Ising model on the compressed body-centred tetragonal lattice: how to share the energy among clusters

The infinite compressed body-centred tetragonal lattice consists of the integer points (x, y, z) with all three coordinates even or all odd, with metric R² = 2x² + 2y² + z². Each site has a spin σ = ±1, and H = Σ J σᵢσⱼ, counting each pair once, with couplings labelled by symmetry class.

class | R² | example | pairs per site
1 | 4 | (0,0,0) to (0,0,2) | 1
2 | 5 | (0,0,0) to (1,1,1) | 4
3 | 8 | (0,0,0) to (2,0,0) | 2
4 | 12 | (0,0,0) to (2,0,2) | 4

Bound the ground-state energy per site, E₀, for (J₁, J₂, J₃, J₄) = (6, −5, 2, 1), (6, 3, 1, 1) and (3, −2, 2, 1).

With spatial averages C = ⟨σᵢσⱼ⟩, the energy per site is E = J₁C₁ + 4J₂C₂ + 2J₃C₃ + 4J₄C₄. If a cluster's energy ε averages to E over its symmetry images, then E₀ ≥ min ε. Equal shares divide each coefficient by the number of such terms in the cluster. Optimized shares, from a linear program, move weight between terms that are congruent under the lattice's symmetries. Consistent marginals also allow differences of congruent products that are not in H, which average to zero too. Every bound is checked exactly on all states. The clusters need not be nested, and a site's letter also stands for its value.

sites | cluster | terms in C₁, C₂, C₃, C₄ | states up to symmetry
6 | a (0,0,0), b (2,0,0), c (1,−1,1), d (1,1,1), e (0,0,2), f (2,0,2) | 2, 8, 3, 2 | 21
9 | a (0,0,0), b (2,0,0), c (0,2,0), d (2,2,0), e (1,1,1), f (0,0,2), g (2,0,2), k (0,2,2), l (2,2,2) | 4, 8, 8, 8 | 68
11 | a (1,1,−1), b (0,0,0), c (2,0,0), d (0,2,0), e (2,2,0), f (1,1,1), g (0,0,2), k (2,0,2), l (0,2,2), m (2,2,2), o (1,1,3) | 6, 16, 8, 8 | 246
14 | a (0,0,−2), b (2,0,−2), c (0,2,−2), d (2,2,−2), e (1,1,−1), f (0,0,0), g (2,0,0), k (0,2,0), l (2,2,0), m (1,1,1), o (0,0,2), p (2,0,2), r (0,2,2), s (2,2,2) | 9, 16, 12, 16 | 1422

The 6-site cluster can be checked by hand. The table below lists its states up to symmetry and a flip of all spins, with their sums of the terms in C₁, C₂, C₃, C₄, and their energies.
For (6, −5, 2, 1), equal shares for (C₁, C₂, C₃, C₄) are (3, −5/2, 4/3, 2), which gives ε₁ ≥ −26/3.
For (6, 3, 1, 1), equal shares are (3, 3/2, 2/3, 2), which gives ε₂ ≥ −28/3. Adding (1/3)(ab + ef) − (2/3)cd, which averages to 0, gives ε₂′ ≥ −8.
For (3, −2, 2, 1), equal shares are (3/2, −1, 4/3, 2), which gives ε₃ ≥ −17/3. Adding (1/6)(ab + ef) − (1/3)cd, which averages to 0, gives ε₃′ ≥ −5.

abcdef | sums of its terms | 6ε₁ | 6ε₂ | ε₂′ | 6ε₃ | ε₃′
++++++ | 2, 8, 3, 2 | −36 | 144 | 24 | 18 | 3
+++++− | 0, 4, 1, 0 | −52 | 40 | 6 | −16 | −3
++++−− | −2, 0, 3, −2 | −36 | −48 | −8 | −18 | −3
+++−++ | 2, 0, 1, 2 | 68 | 64 | 12 | 50 | 9
+++−+− | 0, 0, −1, 0 | −8 | −4 | 0 | −8 | −1
+++−−− | −2, 0, 1, −2 | −52 | −56 | −8 | −34 | −5
++−−++ | 2, −8, 3, 2 | 204 | 0 | 0 | 114 | 19
++−−+− | 0, −4, 1, 0 | 68 | −32 | −6 | 32 | 5
+−+++− | 2, 0, −1, −2 | 4 | 8 | 0 | −14 | −3
+−++−+ | −2, 0, −1, 2 | −20 | −16 | −4 | −2 | −1
+−+−+− | 2, 0, −3, −2 | −12 | 0 | 0 | −30 | −5
+−+−−+ | −2, 0, −3, 2 | −36 | −24 | −4 | −18 | −3

For (6, −5, 2, 1), take σ = −1 only where x + y − 2z ≡ 0, 2, 4 mod 12 (6-site cell). Its moments (C₁, C₂, C₃, C₄) are (−1/3, 1/3, 1/3, −1/3), so E₀ ≤ −26/3. The table gives a lowest state of each cluster under equal shares, and its lower bounds. Gaps, in brackets, are relative to the ordering energy (a uniformly random configuration’s energy minus this one’s), 26/3. Consistent marginals gain nothing over optimized shares on these clusters. An entry “same” repeats the bound to its left.

sites | lowest state | equal | optimized
6 | +++++− | −26/3 | same
9 | ++++++−−+ | −10 (15%) | same
11 | ++++++−−−−− | −14 (62%) | −10 (15%)
14 | +−−++++++++−−+ | −32/3 (23%) | −10 (15%)

So E₀ = −26/3. On 11 sites equal shares pick ++++++−−−−−, which, averaged over the cluster's symmetries, gives ⟨bf⟩ = 0 but ⟨ab⟩ = 1, although these are congruent.

For (6, 3, 1, 1), take σ = −1 only where z ≡ 0, 1 mod 4 (4-site cell). Its moments are (−1, 0, 1, −1), so E₀ ≤ −8. Gaps, in brackets, are relative to the ordering energy, 8. Consistent marginals gain nothing over optimized shares on these clusters.

sites | lowest state | equal | optimized
6 | +++−−− | −28/3 (17%) | −8
9 | +++++−−−− | −8 | same
11 | +−−−−+++++− | −12 (50%) | −8
14 | +++++−−−−−++++ | −8 | same

So E₀ = −8. On 6 sites equal shares pick +++−−−, which gives ⟨cd⟩ = −1 but ⟨ab⟩ = 1.

For (3, −2, 2, 1), take σ = −1 only where x − y ≡ 0 mod 4 (2-site cell). Its moments are (1, 0, −1, −1), so E₀ ≤ −5. Gaps, in brackets, are relative to the ordering energy, 5. Consistent marginals gain nothing over optimized shares on these clusters.

sites | lowest state | equal | optimized
6 | +++−−− | −17/3 (13%) | −5
9 | +−−+++−−+ | −5 | same
11 | ++−−+−+−−++ | −7 (40%) | −5
14 | +−−+++−−+−+−−+ | −17/3 (13%) | −5

So E₀ = −5.

The linear programs for the two largest clusters took 0.08 s on 11 sites and 0.5 s on 14 sites.